A strict-correlation bound on the ground state of four electrons hopping on 11 sites of a square lattice

A finite lattice model has four spin-½ electrons, at most two per site. The sites are A (1,0), B (2,0), C (0,1), D (1,1), E (2,1), F (0,2), G (1,2), H (2,2), J (3,2), K (1,3), L (2,3):

    A B
  C D E
  F G H J
    K L

The gate-screened pair energy 120(1/r − 1/√(r² + 4)) is rounded to w = 66, 36, 18, 14, 8, 7, 6 at squared distances r² = 1, 2, 4, 5, 8, 9, 10. A pair on one site has w = 130. A trap 13r² around G gives the rounded site energies v = A 52, B 65, C 26, D 13, E 26, F 13, G 0, H 13, J 52, K 13, L 26. With n_i counting the particles on site i, the Hamiltonian is Ĥ = T + Σ v_i n_i + W, where W is the total repulsion and T hops with amplitude −t = −3 along the bonds AB, AD, BE, CD, CF, DE, DG, EH, FG, GH, GK, HJ, HL, KL. E₀ is its lowest eigenvalue.

Bounds are rounded outwards (lower ones down, upper ones up). Gaps come from the printed numbers.

The pair energies are
    A   B   C   D   E   F   G   H   J   K   L
A 130  66  36  66  36  14  18  14   8   7   6
B     130  14  36  66   8  14  18  14   6   7
C         130  66  18  66  36  14   6  14   8
D             130  66  36  66  36  14  18  14
E                 130  14  36  66  36  14  18
F                     130  66  18   7  36  14
G                         130  66  18  66  36
H                             130  66  36  66
J                                 130  14  36
K                                     130  66
L                                         130

Upper bounds. Without hopping, a best configuration (list of occupied sites) is AFHK, with repulsion 14 + 14 + 7 + 18 + 36 + 36 = 125 and site energy 91, so E₀ ≤ 216. A trial vector from diagonalizing 3025 states of least |S_z| gives E₀ ≤ 208.11, with ⟨n⟩ = A 0.65, B 0.09, C 0.11, D 0.22, E 0.06, F 0.89, G 0.01, H 0.36, J 0.62, K 0.95, L 0.05 (rounding makes them total 4.01). Gaps are relative to the 7.89 that hopping gains.

Lower bounds. For any potential u, Ĥ = (T + Σ (v_i + u_i) n_i) + (W − Σ u_i n_i). The first part describes free fermions, and is at least the sum of its lowest filled levels, which are rounded down here. The second is classical, and is at least its minimum over the 880 configurations.
1. Take u = 0. The filled levels sum to −2·2.50 + 2·11.62 = 18.24. The classical minimum is 68, at BCJK. So E₀ ≥ 86.24 (gap 1545%).
2. Take u = −v, which leaves bare hopping. The filled levels sum to −2·8.69 − 2·5.20 = −27.78. The classical minimum is 125 + 91 = 216, at AFHK (tied with AFJK and DFJK). So E₀ ≥ 188.22 (gap 252%).
3. Take the mean field of the trial occupations, Σ_{j≠i} w_ij ⟨n_j⟩ + 65⟨n_i⟩, rounded and shifted: u = (7, 0, 38, 53, 32, 39, 101, 52, 7, 40, 43). The filled levels sum to 2·51.01 + 2·52.24 = 206.50. The classical minimum is 115 − 182 = −67, at BCGL. So E₀ ≥ 139.50 (gap 870%).
4. Maximize over u, which is Kohn–Sham theory with the strictly correlated functional, and round: u = (12.5, 0, 38.9, 55.8, 39.5, 49.4, 73, 54.2, 10.8, 49.5, 41.1). The filled levels sum to 2·57.85 + 2·60.07 = 235.84. The classical minimum is 125 − 165.6 = −40.6, at AFHK (tied with BCHK). So E₀ ≥ 195.24 (gap 163%).

Before u is rounded, mixtures of the free ground states and of the classical minima share one density, A 0.30, B 0.25, C 0.41, D 0.29, E 0.31, F 0.59, G 0.16, H 0.40, J 0.29, K 0.69, L 0.31 (uncertified). The gap of 12.87 has two sources: the trial vector lies 8.34 above step 4's sum of levels and 4.53 above its classical minimum. Eight of the vector's likeliest configurations are
configuration | repulsion W | Σu | W − Σu above its minimum | probability
AFJK | 14 + 8 + 7 + 7 + 36 + 14 = 86 | 122.2 | 4.4 | 0.301
AFHK | 14 + 14 + 7 + 18 + 36 + 36 = 125 | 165.6 | 0 | 0.253
DFJK | 36 + 14 + 18 + 7 + 36 + 14 = 125 | 165.5 | 0.1 | 0.180
ACHK | 36 + 14 + 7 + 14 + 14 + 36 = 121 | 155.1 | 6.5 | 0.027
BFHK | 8 + 18 + 6 + 18 + 36 + 36 = 122 | 153.1 | 9.5 | 0.024
BFJK | 8 + 14 + 6 + 7 + 36 + 14 = 85 | 109.7 | 15.9 | 0.023
BCHK | 14 + 18 + 6 + 14 + 14 + 36 = 102 | 142.6 | 0 | 0.022
ACJK | 36 + 8 + 7 + 6 + 14 + 14 = 85 | 111.7 | 13.9 | 0.021

Changing the hopping, with u optimized anew and each gap relative to that hopping's gain:
t | E₀ ≥, with u = 0 | E₀ ≥, best u | E₀ ≤ | gap
1 | 93.0 | 210.67 | 214.18 | 193%
3 | 86.2 | 195.24 | 208.11 | 163%
5 | 75.0 | 179.03 | 199.42 | 123%
15 | −2.0 | 94.51 | 136.48 | 53%
50 | −311.5 | −215.12 | −154.70 | 16%
100 | −768.3 | −673.47 | −605.42 | 8.3%